Charge transfer with five strictly correlated electrons on 9 sites of a triangular lattice

A finite lattice model has five electrons, at most one per site. Along two unit vectors at 60°, the sites are A (1,0), B (2,0), C (1,1), D (2,1), E (0,2), F (1,2), G (2,2), H (3,2), J (0,3):

  A B
   C D
  E F G H
   J

The Coulomb pair energy 60/r is rounded to w = 60, 35, 30, 23, 20, 17 at squared distances r² = 1, 3, 4, 7, 9, 12. For 0 ≤ x ≤ 0.5 the mean occupations are ρ = A 0.45, B 1 − x, C 0.55, D 0.55, E 0.5 + x, F 0.6 − x, G 0.25 + x, H 0.1 + x, J 1 − x. A plan is a mixture of configurations (lists of occupied sites) with these means, and V(x) is the least mean repulsion of any plan.

The pair energies are
   B  C  D  E  F  G  H  J
A 60 60 35 35 30 23 17 23
B    60 60 30 35 30 23 23
C       60 60 60 35 23 35
D          35 60 60 35 30
E             60 30 20 60
F                60 30 60
G                   60 35
H                      23

Lower bounds. For a potential u on the sites, let c be the least of repulsion minus summed u over the 126 configurations. Averaging over a plan gives V(x) ≥ c + Σ u_i ρ_i(x), a line of slope u_E + u_G + u_H − u_B − u_F − u_J. Each u below is optimal at the stated x, and a configuration that attains c is in brackets.
1. At x = 0, u = (74, 104, 141, 111, 111, 141, 56, 0, 87) has c = 446 − 547 = −101 (ABCFJ) and Σuρ = 517 − 165x, so V ≥ 416 − 165x.
2. At x = 0.5, u = (26, 52, 94, 88, 66, 71, 53, 0, 27) has c = 433 − 327 = 106 (ACDEG) and Σuρ = 279.65 − 31x, so V ≥ 385.65 − 31x.
3. Lines 1 and 2 cross at x ≈ 0.23, where u = (52, 83, 106, 101, 73, 98, 54, 0, 49) has c = 440 − 407 = 33 (ABDEF) and Σuρ = 378.05 − 103x, so V ≥ 411.05 − 103x.
4. Lines 1 and 3 cross at x ≈ 0.08, where u = (58, 83, 120, 106, 95, 120, 51, 0, 71) has c = 440 − 462 = −22 (ABDEF) and Σuρ = 436.65 − 128x, so V ≥ 414.65 − 128x.
5. Lines 2 and 3 cross at x ≈ 0.35, where u = (32, 59, 82, 77, 53, 72, 54, 0, 27) has c = 398 − 275 = 123 (ABDEG) and Σuρ = 271.05 − 51x, so V ≥ 394.05 − 51x.
6. Lines 1 and 4 cross at x ≈ 0.04, where u = (69, 94, 131, 106, 106, 131, 51, 0, 82) has c = 440 − 506 = −66 (ABDEF) and Σuρ = 481.75 − 150x, so V ≥ 415.75 − 150x.
7. Lines 3 and 4 cross at x ≈ 0.14, where u = (52, 83, 114, 106, 81, 106, 51, 0, 57) has c = 440 − 428 = 12 (ABDEF) and Σuρ = 401.25 − 114x, so V ≥ 413.25 − 114x.
8. Lines 3 and 5 cross at x ≈ 0.33, where u = (32, 63, 86, 81, 53, 76, 54, 0, 27) has c = 398 − 283 = 115 (ABDEG) and Σuρ = 281.85 − 59x, so V ≥ 396.85 − 59x.
9. Lines 2 and 5 cross at x = 0.42, where u = (32, 59, 94, 89, 65, 72, 54, 0, 27) has c = 398 − 299 = 99 (ABDEG) and Σuρ = 290.25 − 39x, so V ≥ 389.25 − 39x.
10. Lines 3 and 8 cross at x ≈ 0.32, where u = (52, 83, 106, 101, 73, 96, 54, 0, 47) has c = 440 − 405 = 35 (ABDEF) and Σuρ = 374.85 − 99x, so V ≥ 409.85 − 99x.

Upper bounds. At both ends, and wherever the highest line changes, a plan attains it:
x = 0: 0.35 ABDFJ + 0.25 BCEGJ + 0.15 BCDEJ + 0.1 ABEFJ + 0.1 BCFHJ + 0.05 BCDFJ costs 0.35·416 + 0.25·398 + 0.15·453 + 0.1·416 + 0.1·372 + 0.05·483 = 416.
Lines 1 and 6, x = 0.25/15 = 1/60: 0.35 ABDFJ + 4/15 BCEGJ + 0.15 BCDEJ + 7/60 BCFHJ + 1/15 ABEFJ + 1/60 ABDEF + 1/60 ACDFJ + 1/60 BDEFJ costs 0.35·416 + (4/15)·398 + 0.15·453 + (7/60)·372 + (1/15)·416 + (1/60)·440 + (1/60)·453 + (1/60)·453 = 413.25.
Lines 6 and 4, x = 1.1/22 = 0.05: 0.3 ABDFJ + 0.3 BCEGJ + 0.15 BCFHJ + 0.1 BCDEJ + 0.05 ABDEF + 0.05 ABDEJ + 0.05 ADEFJ costs 0.3·416 + 0.3·398 + 0.15·372 + 0.1·453 + 0.05·440 + 0.05·391 + 0.05·428 = 408.25.
Lines 4 and 7, x = 1.4/14 = 0.1: 0.35 BCEGJ + 0.3 ABDFJ + 0.1 ADEFH + 0.1 BCDEJ + 0.1 BCFHJ + 0.05 ABDEJ costs 0.35·398 + 0.3·416 + 0.1·357 + 0.1·453 + 0.1·372 + 0.05·391 = 401.85.
Lines 7 and 3, x = 2.2/11 = 0.2: 0.45 BCEGJ + 0.2 ABDFJ + 0.2 ADEFH + 0.1 BCDHJ + 0.05 ABDEJ costs 0.45·398 + 0.2·416 + 0.2·357 + 0.1·372 + 0.05·391 = 390.45.
Lines 3 and 10, x = 1.2/4 = 0.3: 0.35 BCEGJ + 0.2 ADEFH + 0.1 ABEFG + 0.1 ACDHJ + 0.1 BCDHJ + 0.1 BDEGJ + 0.05 ABDEJ costs 0.35·398 + 0.2·357 + 0.1·393 + 0.1·341 + 0.1·372 + 0.1·393 + 0.05·391 = 380.15.
Lines 10 and 8, x = 13/40 = 0.325: 0.375 BCEGJ + 0.2 ADEFH + 0.125 ACDHJ + 0.075 ABEFG + 0.075 BDEGJ + 0.05 ABDEG + 0.05 BCDHJ + 0.05 BDEHJ costs 0.375·398 + 0.2·357 + 0.125·341 + 0.075·393 + 0.075·393 + 0.05·398 + 0.05·372 + 0.05·339 = 377.675.
Lines 8 and 5, x = 2.8/8 = 0.35: 0.35 BCEGJ + 0.2 ADEFH + 0.15 ACDHJ + 0.1 BDEGJ + 0.05 ABDEG + 0.05 ABEFG + 0.05 BCEGH + 0.05 BDEHJ costs 0.35·398 + 0.2·357 + 0.15·341 + 0.1·393 + 0.05·398 + 0.05·393 + 0.05·371 + 0.05·339 = 376.2.
Lines 5 and 9, x = 4.8/12 = 0.4: 0.3 BCEGJ + 0.2 ADEFH + 0.15 BCEGH + 0.1 ACDHJ + 0.1 ADEGJ + 0.05 ABDEG + 0.05 BDEGJ + 0.05 BDEHJ costs 0.3·398 + 0.2·357 + 0.15·371 + 0.1·341 + 0.1·366 + 0.05·398 + 0.05·393 + 0.05·339 = 373.65.
Lines 9 and 2, x = 3.6/8 = 0.45: 0.25 ADEGJ + 0.25 BCEGH + 0.2 BCEGJ + 0.15 ADEFH + 0.05 ACDHJ + 0.05 BCDEH + 0.05 BDEHJ costs 0.25·366 + 0.25·371 + 0.2·398 + 0.15·357 + 0.05·341 + 0.05·406 + 0.05·339 = 371.7.
x = 0.5: 0.35 BCEGH + 0.3 ADEGJ + 0.1 ADEFH + 0.1 BCEGJ + 0.05 ACDEH + 0.05 BDEHJ + 0.05 CDEHJ costs 0.35·371 + 0.3·366 + 0.1·357 + 0.1·398 + 0.05·380 + 0.05·339 + 0.05·381 = 370.15.
Mixing neighbouring plans attains it in between, so V is exact throughout. Its greatest sag below its end-to-end chord is 8.52, and relative to that the largest gap was 107% with 2 lines, 19% with 3, 16% with 4, 7.2% with 5 or 6, 2.8% with 7 or 8 and 1.1% with 9.

At a kink two potentials are optimal, so their difference stops a combination of counts n from fluctuating:
x | slope | in every optimal plan
1/60 | −165 → −150 | n(H) − n(BCF) = −2
0.05 | −150 → −128 | n(DGH) = 1
0.1 | −128 → −114 | 7n(EFJ) + 3n(AC) = 17
0.2 | −114 → −103 | 11n(G) + 8n(ABH) + 3n(D) = 19, and also n(DG) = 1
0.3 | −103 → −99 | n(FJ) = 1
0.325 | −99 → −59 | n(GH) = 1
0.35 | −59 → −51 | n(BCDF) = 2
0.4 | −51 → −39 | n(CDE) = 2
0.45 | −39 → −31 | 2n(E) + n(CHJ) − 5n(A) − 6n(B) = −2, and also n(AB) = 1
For any bias b between −99 and −59, V(x) − bx is least at x = 0.325.